Local-energy lower bounds in the triplet M = 0⁻ sector of charges −1, −1, +5 with masses 1, 1, 0.5 in a plane

Particles 1, 2 and 3 have charges −1, −1, +5 and masses 1, 1, 0.5, and move in a continuous plane, with 1/r potentials. The first two are identical, with spin ½. With ħ = 1,
H = p₁²/2 + p₂²/2 + p₃² − 5/r₁ − 5/r₂ + 1/r₁₂,
where r₁ and r₂ are measured from particle 3 and p₃ = −p₁ − p₂.
The triplet M = 0⁻ sector has angular momentum 0, odd parity under reflection and antisymmetry in the positions of 1 and 2. It has no s orbitals, so its continuum starts at E∞ = −1.85185185…, the 2p energy of the pair (1, 3), whose reduced mass is 1/3. Bound the bottom E₁ of its spectrum from below without knowing any higher level, with gaps relative to the binding energy B = E∞ − E₁.

Bounds and the final range are rounded outwards (lower ends down, upper ends up). Gaps come from the printed numbers.

Barta's inequality. Every function of the sector is A times a function of r₁, r₂, r₁₂, with A = x₁y₂ − y₁x₂. Take φ = N exp(−S) with N = A, which needn't be normalizable. Writing ψ = φf gives ⟨H⟩ = ∫ |φ|² Σᵢ|∇ᵢf|²/(2mᵢ) + ⟨Hφ/φ⟩, so E₁ is at least the infimum of the local energy Hφ/φ = V + Σᵢ(ΔᵢS − |∇ᵢS|² + 2∇ᵢS·∇ᵢN/N)/(2mᵢ), as the kinetic energy annihilates N. The poles of the potential V cancel if S's slope in each distance is exactly that pair's reduced mass times its attraction, divided by ½ (in a plane) plus the order of N's zero where that pair meets, here (1/3) × 5/1.5 and −0.5 × 1/1.5. That gives S₀ = (10/9)r₁ + (10/9)r₂ − (1/3)r₁₂ and, with θᵢ the angle at particle i,
Hφ/φ = −103/27 + (10/27) cos θ₁ + (10/27) cos θ₂ − (200/81) cos θ₃.
This is least on a straight line, since a stationary triangle would need all three cosines' coefficients to share a strict sign. With particle 1, 2 or 3 in the middle it is −509/81, −509/81 or −49/81, so E₁ ≥ −509/81. Dropping the repulsion and p₃² gives −100/9, which is worse. From above, 154 Hylleraas terms give E₁ ≤ −3.53659, which sets the scale B ≈ 1.685.

Cubic corrections. Take S = S₀ + P/(ℓ² + r₁² + r₂²) with ℓ = 3, where the cubic P leaves those slopes unchanged wherever two particles meet. Hφ/φ is concave in P, so the best P solves a convex problem. Its terms were dropped one at a time, always the one least missed on a sample of triangles. The table admits them in the reverse order, and gives the best bound so far:
term added | E₁ ≥ | gap/B
r₁₂² | −509/81 | 1.6
(r₁³ + r₂³) | −5.01 | 0.87
(r₁ + r₂)(r₁r₂ − r₁₂²) | −4.92 | 0.82
[r₁r₂(r₁ + r₂ − r₁₂) + r₁₂(r₁² + r₂²)/2] | −4.84 | 0.77
r₁₂³ | −4.297 | 0.45
(r₁² + r₂²) | −4.189 | 0.39
With all the terms, ℓ = 0.5 gives −4.71, ℓ = 1 gives −4.46, ℓ = 7 gives −4.63 and ℓ = 20 gives −5.53.

Certificates. Clearing denominators turns Hφ/φ − E into a polynomial of degree 11, and its Bernstein coefficients are checked to be nonnegative on boxes of size and shape that cover all triangles, however large. With P's coefficients rounded, which can cost a little,
P = 2.2r₁₂² − 0.39(r₁³ + r₂³) proves E₁ ≥ −5.04;
P = 2.5r₁₂² − 0.71(r₁³ + r₂³) − 0.46r₁₂³ − 0.59(r₁ + r₂)(r₁r₂ − r₁₂²) + 0.91[r₁r₂(r₁ + r₂ − r₁₂) + r₁₂(r₁² + r₂²)/2] proves E₁ ≥ −4.316;
P = 0.44(r₁² + r₂²) + 2.3r₁₂² − 0.65(r₁³ + r₂³) − 0.4r₁₂³ − 0.55(r₁ + r₂)(r₁r₂ − r₁₂²) + 0.78[r₁r₂(r₁ + r₂ − r₁₂) + r₁₂(r₁² + r₂²)/2] proves E₁ ≥ −4.221. On a few triangles, the local energy of S₀ compares as follows with that for the last P, whose three parts use the unrounded slopes:
r₁, r₂, r₁₂ | Hφ/φ for S₀ | S's three slopes | V | terms linear in S | quadratic term | Hφ/φ
1, 2, 2 | −4.02 | 1.10, 0.804, 0.480 | −7.00 | 7.04 | −3.92 | −3.88
1, 5, 6 | −0.60 | 1.20, 0.290, 0.531 | −5.83 | 5.81 | −2.65 | −2.67
2, 3, 4 | −2.62 | 0.929, 0.564, 0.648 | −3.92 | 2.69 | −2.66 | −3.89
2, 10, 10 | −3.66 | 1.22, 0.301, 0.401 | −2.90 | 2.98 | −2.77 | −2.69
3, 4, 5 | −3.30 | 0.834, 0.507, 0.605 | −2.72 | 1.68 | −2.34 | −3.38
4, 5, 1 | −6.28 | 1.03, 0.733, −0.0595 | −1.250 | 1.762 | −3.936 | −3.424

What holds the cubic bound down at ℓ = 3. The dual optimum (uncertified) is a distribution over the triangles where Hφ/φ is least, here with r₁ ≤ r₂. Each row merges nearby triangles and shows the heaviest:
weight | r₁, r₂, r₁₂
48% | 1.91, 1.91, 2.98
33% | 0.940, 0.940, ≈ 0 (flat)
9% | infinitely large, as ≈ 0 : 1.00 : 1.00 (flat)
6% | infinitely large, as 1.00 : 1.00 : ≈ 0 (flat)
4% | ≈ 0, 1.59, 1.59 (flat)
< 1% | all others

Higher degrees. Take S = S₀ + P/(ℓ² + r₁² + r₂²)ⁿ, with P of degree 2n + 1 and ℓ from a coarse scan:
n | coefficients | ℓ | E₁ ≥ | gap/B | seconds
1 | 6 | 3 | −4.189 | 0.39 | 0.3
2 | 23 | 2 | −3.6155 | 0.047 | 1
3 | 55 | 2 | −3.549 | 0.0074 | 6
4 | 106 | 2 | −3.53862 | 0.0012 | 30
So −3.53862 ≤ E₁ ≤ −3.53659. The binding energy lies between 1.68473 and 1.68677.